Diffusion coefficient of a two-lane exclusion process

Each site of an infinite chain is a rung, with no particle (0), one in the upper (U) or lower (L) lane, or both (2). Strings of adjacent sites change at these rates:
U0 ⇌ 0U: 1 both ways
UL ⇌ 02: 2 both ways
20 ⇌ LU: 2 both ways
2L ⇌ L2: 4 both ways
U ⇌ L: 1/2 forward, 1/12 back
In equilibrium the sites are independent, and 0, U, L, 2 have probabilities 1/4, 1/12, 1/2, 1/6. Particles are conserved, so there is no gap: if nothing else is conserved, hydrodynamics predicts that a wave of small wave number k relaxes at the rate Dk². Bound the Green–Kubo coefficient D.

Bounds are rounded outwards (lower ones down, upper ones up). Percentages come from the printed bounds, and the one after “at least” is rounded down.

The density is 11/12, and the particle number's variance per site is χ = 59/144. By the Varadhan–Spohn formula, Dχ is the infimum of ΣPc(d + δG)². The sum is over the forward moves, of probability P, rate c and particle displacement d, and δG is the change in any weighted count G of local patterns. G = 0 gives Dχ ≤ (1/48) + (1/24)(2) + (1/24)(2) + (1/12)(4) = 25/48, so D ≤ 75/59.

Upper bounds. Let N count a pattern, with * for any site. Scaling one count optimally removes b²/A, where b = ΣPc·d·δG and A = ΣPc·δG². For G = N(2L) − N(L2), the flux Pc splits by (d, δG), apart from (0, 0), as (0, −1): 5/864, (0, 1): 5/864, (1, −2): 1/27, (1, −1): 4/27, (1, 0): 97/432, (1, 1): 1/9. The distinct gains from a pattern of up to 2 sites that contains no 0, alone or less its mirror image:
G | b | A | D ≤
N(UL) | 1/288 | 19/96 | 1.272
N(U2) | −5/288 | 49/864 | 1.259
N(L2) | 1/18 | 11/48 | 1.239
N(LU) − N(UL) | −1/144 | 337/1728 | 1.271
N(2U) − N(U2) | 5/144 | 101/864 | 1.247
N(2L) − N(L2) | −1/9 | 181/432 | 1.200
Together, N(2L) − N(L2), N(LU) − N(UL) and N(2U) − N(U2) have A = [[724,238,−180], [238,337,−168], [−180,−168,202]]/1728 and b = (−1/9, −1/144, 5/144). The weights −A⁻¹b = (0.297, −0.325, −0.303) remove b·A⁻¹b, and give D ≤ 1.171.

Lower bounds. Take other reversible rates a, of either sign, on the same moves, such that forward minus backward rates in a window equal h(window less its last site) − h(window less its first). Then ΣPa·δG = 0 for every G, and Cauchy–Schwarz gives Dχ ≥ (ΣPad)²/Σ(Pa²/c).
With each rule padded to 2 sites (an odd extra site goes on the right), take a = 1 for U0→0U, 1 for UL→02, 1 for 20→LU, 1 for 2L→L2, and otherwise 0. Then h = [U] + [2], where brackets test a pattern. So Dχ ≥ (3/16)²/(1/12), and D ≥ 243/236.
With each rule padded to 3 sites (an odd extra site goes on the right), take a = 95 for U00→0U0, 95 for U0U→0UU, 95 for U0L→0UL, 95 for U02→0U2, 137 for UL0→020, 137 for ULU→02U, 137 for ULL→02L, 137 for UL2→022, 137 for 200→LU0, 137 for 20U→LUU, 137 for 20L→LUL, 137 for 202→LU2, 144 for 2L0→L20, 144 for 2LU→L2U, 144 for 2LL→L2L, 144 for 2L2→L22, −36 for 0UU→0LU, −36 for 0UL→0LL, −42 for 0U2→0L2, 36 for UU0→UL0, −6 for UU2→UL2, 36 for LU0→LL0, −6 for LU2→LL2, 42 for 2U0→2L0, 6 for 2UU→2LU, 6 for 2UL→2LL, and otherwise 0. Then h = 95[U*] + 36[UU] + 36[UL] + 42[U2] − 6[LU] − 6[LL] − 7[L2] + 137[2*]. So Dχ ≥ (1219/48)²/(71555/48), and D ≥ 1.055.

Optimizing over all patterns, or all such rates, within a window:
sites | independent choices of a | D ≥ | D ≤ | seconds
2 | 1 | 1.029 | 1.171 | <0.01
3 | 3 | 1.066 | 1.140 | 0.04
4 | 15 | 1.074 | 1.127 | 0.7
5 | 59 | 1.090 | – | 0.9

So 1.090 ≤ D ≤ 1.127, a width of 3.3% of the upper bound. The uncorrelated estimate G = 0 is too high by at least 12%. With the same rates at other densities (a on 4 sites, G on 3):
density | bound from G = 0 | D ≥ | D ≤
67/308 | 0.2626 | 0.2349 | 0.2409
1/2 | 0.5346 | 0.4473 | 0.4700
19/14 | 2.316 | 2.107 | 2.189
129/76 | 2.996 | 2.884 | 2.931